Barta's bound for the XXZ model on a 10-site fragment of the square lattice

For 10 spins 1/2, H = Σ (SᵢˣSⱼˣ + SᵢʸSⱼʸ + 2 SᵢᶻSⱼᶻ) over 13 bonds: 1–3, 2–3, 2–5, 3–4, 3–6, 4–7, 5–6, 5–8, 6–7, 6–9, 7–10, 8–9, 9–10. Bound the lowest energy E with total Sᶻ = 1, and the step from E to the lowest energy with Sᶻ = 2.

Bounds are rounded outwards (lower ones down, upper ones up) unless marked “about”, and the stars' minima are rounded down. Errors and the step's range come from the printed bounds.

Rotating the sublattice {3,5,7,9} by π about z (Marshall) makes every exchange element −1/2, so E ≥ min Hψ/ψ for any ψ > 0 on the 210 configurations with 4 spins down. If a counts antiparallel bonds, ψ = 1 has Hψ/ψ = 6.5 − 1.5a. As a is at most 13 and averages 13×2×4×6/(10×9) = 104/15, −13 ≤ E ≤ −3.900.

Take ψ = tᵃ with t = 1.46. Exchanging an antiparallel bond's spins adds −½t^(the change in a) to the diagonal energy. The worst configuration at each a:
a | configurations | down spins of the worst | Hψ/ψ
13 | 1 | {3,5,7,9} | −6.5 − ½(7t⁻³ + 2t⁻⁴ + 3t⁻⁵ + t⁻⁶) ≥ −8.123
10 | 12 | {3,4,5,9} | −3.5 − ½(t³ + 2t⁻¹ + 2t⁻² + 5t⁻³) ≥ −7.014
9 | 22 | {3,6,7,8} | −2.5 − ½(3t + 1 + 4t⁻¹ + t⁻²) ≥ −6.795
8 | 33 | {3,5,6,7} | −1.5 − ½(t⁵ + 2t + 3t⁻¹ + 2t⁻²) ≥ −7.774
7 | 57 | {5,6,7,9} | −0.5 − ½(t⁶ + 2t + 4t⁻¹) ≥ −8.173
6 | 50 | {4,5,7,8} | 0.5 − ½(t⁴ + t³ + 4t) ≥ −6.248
5 | 23 | {2,5,8,10} | 1.5 − ½(t⁵ + t⁴ + 2t + t⁻¹) ≥ −5.892
4 | 11 | {1,8,9,10} | 2.5 − ½(t⁵ + 3t³) ≥ −5.486
3 | 1 | {1,2,3,4} | 3.5 − ½(t⁶ + 2t³) ≥ −4.455
So E ≥ −8.173. Raising t worsens the row a = 7, and lowering it a = 13. Numerically, those values of a hold 1.7% and 76% of the true state's weight.

For comparison, a star of d bonds with Sᶻ = m has its lowest level at −Δ/4 − ½√((d+1)²/4 + (Δ² − 1)m²) if |m| ≤ (d − 1)/2, where Δ = 2 is the zz coupling. Its polarized states, at Δd/4, lie higher. H is the sum of the stars of 3 and 4 bonds around {3,5,7,9}, with the minima −0.5 − ½√(2² + 3×1²) and −0.5 − ½√(2.5² + 3×1.5²), so E ≥ −3×1.823 − 2.303 = −7.772.

The eigenvector certifies −7.39807 ≤ E ≤ −7.39806. Barta's and Rayleigh's bounds, each optimized, with parameters counted after symmetry and errors relative to that upper end:
  tᵃ (1 parameter): −8.131 (9.9%) and −6.989 (5.5%)
  a factor per bond and site (14 parameters): −7.487 (1.2%) and −7.316 (1.1%)
  + pairs at distance 2 (24 parameters): −7.444 (0.62%) and −7.368 (0.41%)
  + all pairs (26 parameters): −7.443 (0.61%) and −7.372 (0.35%)
Rayleigh's best t is about 2.060, and at its unrounded value Barta's bound is about −43.5.

With 3 spins down, such functions give [−5.002, −4.8633]. So by them alone the step lies between −5.002 + 7.372 = 2.37 and −4.8633 + 7.443 = 2.5797. That sector's eigenvector certifies [−4.87317, −4.87316], and the two eigenvectors narrow the difference to [2.52489, 2.52491].